Rn⁶⁺ with a weaker or stronger exclusion principle

The radon ion Rn⁶⁺ has 80 electrons and a fixed nucleus, with H = Σᵢ(−½∇ᵢ² − 86/rᵢ) + W (continuum, nonrelativistic, atomic units), where W sums 1/rᵢⱼ over 3160 pairs. Suppose that the electrons were fermions with g spin states: g = 2 is the real case, and g = 80 has the same lowest energy as bosons. Bound the lowest energy E(g) for g = 1, 2, 4, 5, 12 and 80.

Bounds on energies and on their ratios are rounded outwards (lower ones down, upper ones up). Gaps and percentages come from the printed numbers.

Without W, shell n holds gn² particles at −3698/n²:

g | shell populations | Σ 1/(2n²) | E(g) ≥
1 | 1, 4, 9, 16, 25, 25 | 205/72 | −21059
2 | 2, 8, 18, 32, 20 | 22/5 | −32543
4 | 4, 16, 36, 24 | 27/4 | −49923
5 | 5, 20, 45, 10 | 125/16 | −57782
12 | 12, 48, 20 | 118/9 | −96970
80 | 80 | 40 | −295840

Smearing the 80 electrons to Gaussians of width s lowers their repulsion, and their difference from a screening charge (charges q shaped like exp(−r²/a²)) has a positive Coulomb energy. Dropping that square gives Onsager's inequality W ≥ Σᵢu(rᵢ) − D, with u(r) = maxₛ[Σq erf(r/√(a² + s²))/r − 1/(√(2π)s)] and D = ΣΣqq′/√(π(a² + a′²)). That leaves independent electrons, whose lowest levels we add up. This holds for every g, with g(2l + 1) places in each level of −½∇² − 86/r + u.

For g = 1, (q, a) = (3.7, 0.039), (14.3, 0.14), (34.3, 0.43), (27.1, 1.3) gives D ≤ 5193.43 and, per electron, the lower bounds 1s −3401.71, 2s −668.99, 2p³ −659.93, 3s −206.04, 3p³ −200.60, 3d⁵ −189.90, 4s −71.17, 4p³ −68.07, 4d⁵ −62.00, 4f⁷ −53.24, 5s −24.83, 5p³ −23.16, 5d⁵ −19.91, 5f⁷ −15.30, 5g⁹ −9.57, 6s −8.81, 6p³ −8.00, 6d⁵ −6.47, 6f⁷ −4.43, 7s −3.41, 7p³ −3.08, 7d⁵ −2.48, so E(1) ≥ −9274.20 − 5193.43 ≥ −14468. Hartree–Fock for 1s 2s 2p³ 3s 3p³ 3d⁵ 4s 4p³ 4d⁵ 4f⁷ 5s 5p³ 5d⁵ 5f⁷ 5g⁹ 6s 6p³ 6d⁵ 6f⁷ 7s 7p³ 7d⁵ gives E(1) ≤ −14292.

For g = 2, (q, a) = (3.6, 0.024), (15, 0.09), (34.6, 0.28), (26.1, 0.78) gives D ≤ 8340.48 (the unrounded sum of self-energies near 215, 997, 1706, 348 and cross terms near 654, 500, 136, 1991, 563, 1230) and, per electron, the lower bounds 1s² −3239.01, 2s² −559.84, 2p⁶ −542.19, 3s² −140.66, 3p⁶ −131.73, 3d¹⁰ −114.56, 4s² −36.09, 4p⁶ −31.99, 4d¹⁰ −24.26, 4f¹⁴ −13.61, 5s² −9.51, 5p⁶ −7.98, 5d¹⁰ −5.34, 6s² −3.49, so E(2) ≥ −13892.68 − 8340.48 ≥ −22234. Hartree–Fock for [Xe] 4f¹⁴ 5d¹⁰ 6s² gives E(2) ≤ −21859.

For g = 4, (q, a) = (3.1, 0.014), (12.8, 0.05), (35.7, 0.16), (27.8, 0.51) gives D ≤ 13148.52 and, per electron, the lower bounds 1s⁴ −3002.06, 2s⁴ −427.04, 2p¹² −395.64, 3s⁴ −78.59, 3p¹² −66.28, 3d²⁰ −43.50, 4s⁴ −15.21, 4p¹² −11.51, 4d⁸ −5.73, so E(4) ≥ −20688.60 − 13148.52 ≥ −33838. Hartree–Fock for 1s⁴ 2s⁴ 2p¹² 3s⁴ 3p¹² 3d²⁰ 4s⁴ 4p¹² 4d⁸ gives E(4) ≤ −33133.

For g = 5, (q, a) = (3.9, 0.014), (16.4, 0.052), (42.2, 0.18), (17, 0.5) gives D ≤ 15509.94 and, per electron, the lower bounds 1s⁵ −2907.94, 2s⁵ −377.69, 2p¹⁵ −341.09, 3s⁵ −56.36, 3p¹⁵ −43.64, 3d²⁵ −20.88, 4s⁵ −10.04, 4p⁵ −7.23, so E(5) ≥ −23089.25 − 15509.94 ≥ −38600. Hartree–Fock for 1s⁵ 2s⁵ 2p¹⁵ 3s⁵ 3p¹⁵ 3d²⁵ 4s⁵ 4p⁵ gives E(5) ≤ −37737.

For g = 12, (q, a) = (5.4, 0.01), (8.2, 0.026), (41.8, 0.075), (24, 0.3) gives D ≤ 27172.45 and, per electron, the lower bounds 1s¹² −2435.70, 2s¹² −194.75, 2p³⁶ −136.62, 3s¹² −21.99, 3p⁸ −12.34, so E(12) ≥ −36846.32 − 27172.45 ≥ −64019. Hartree–Fock for 1s¹² 2s¹² 2p³⁶ 3s¹² 3p⁸ gives E(12) ≤ −62283.

For g = 80, (q, a) = (4, 0.006), (23.4, 0.013), (36.8, 0.024), (15.7, 0.046) gives D ≤ 114970.67 (the unrounded sum of self-energies near 1064, 16803, 22511, 2138 and cross terms near 7377, 6714, 1528, 35599, 8672, 12565) and, per electron, the lower bounds 1s⁸⁰ −581.07, so E(80) ≥ −46485.60 − 114970.67 ≥ −161457. Hartree–Fock for 1s⁸⁰ gives E(80) ≤ −154112. By hand, 80 copies of exp(−ζr) with ζ = 86 − 5 × 79/16 = 61.3125 give −80ζ²/2 ≤ −150368.

Each gap, split by evaluating the steps in the determinant, against its exchange and self-interaction energy X (uncertified):

g | gap | gap/upper bound's size | smearing loss | dropped square | the rest | X | gap/X
1 | 176 | 1.2% | 64 | 109 | 3 | 304 | 0.58
2 | 375 | 1.7% | 162 | 209 | 4 | 385 | 0.97
4 | 705 | 2.1% | 312 | 388 | 5 | 488 | 1.4
5 | 863 | 2.3% | 381 | 475 | 7 | 530 | 1.6
12 | 1736 | 2.8% | 737 | 984 | 15 | 716 | 2.4
80 | 7345 | 4.8% | 2794 | 4491 | 60 | 1429 | 5.1

Thomas–Fermi theory would make E proportional to g^(2/3), which ratios of the bounds can test.

g | (g/2)^(2/3) | E(g)/E(2), certified | that scaling is
1 | 0.630 | 0.642 to 0.662 | too small
4 | 1.587 | 1.490 to 1.549 | too large
5 | 1.842 | 1.697 to 1.766 | too large
12 | 3.302 | 2.801 to 2.929 | too large
80 | 11.696 | 6.931 to 7.387 | too large

So the exclusion principle costs Rn⁶⁺ between 131878 and 139598 hartree.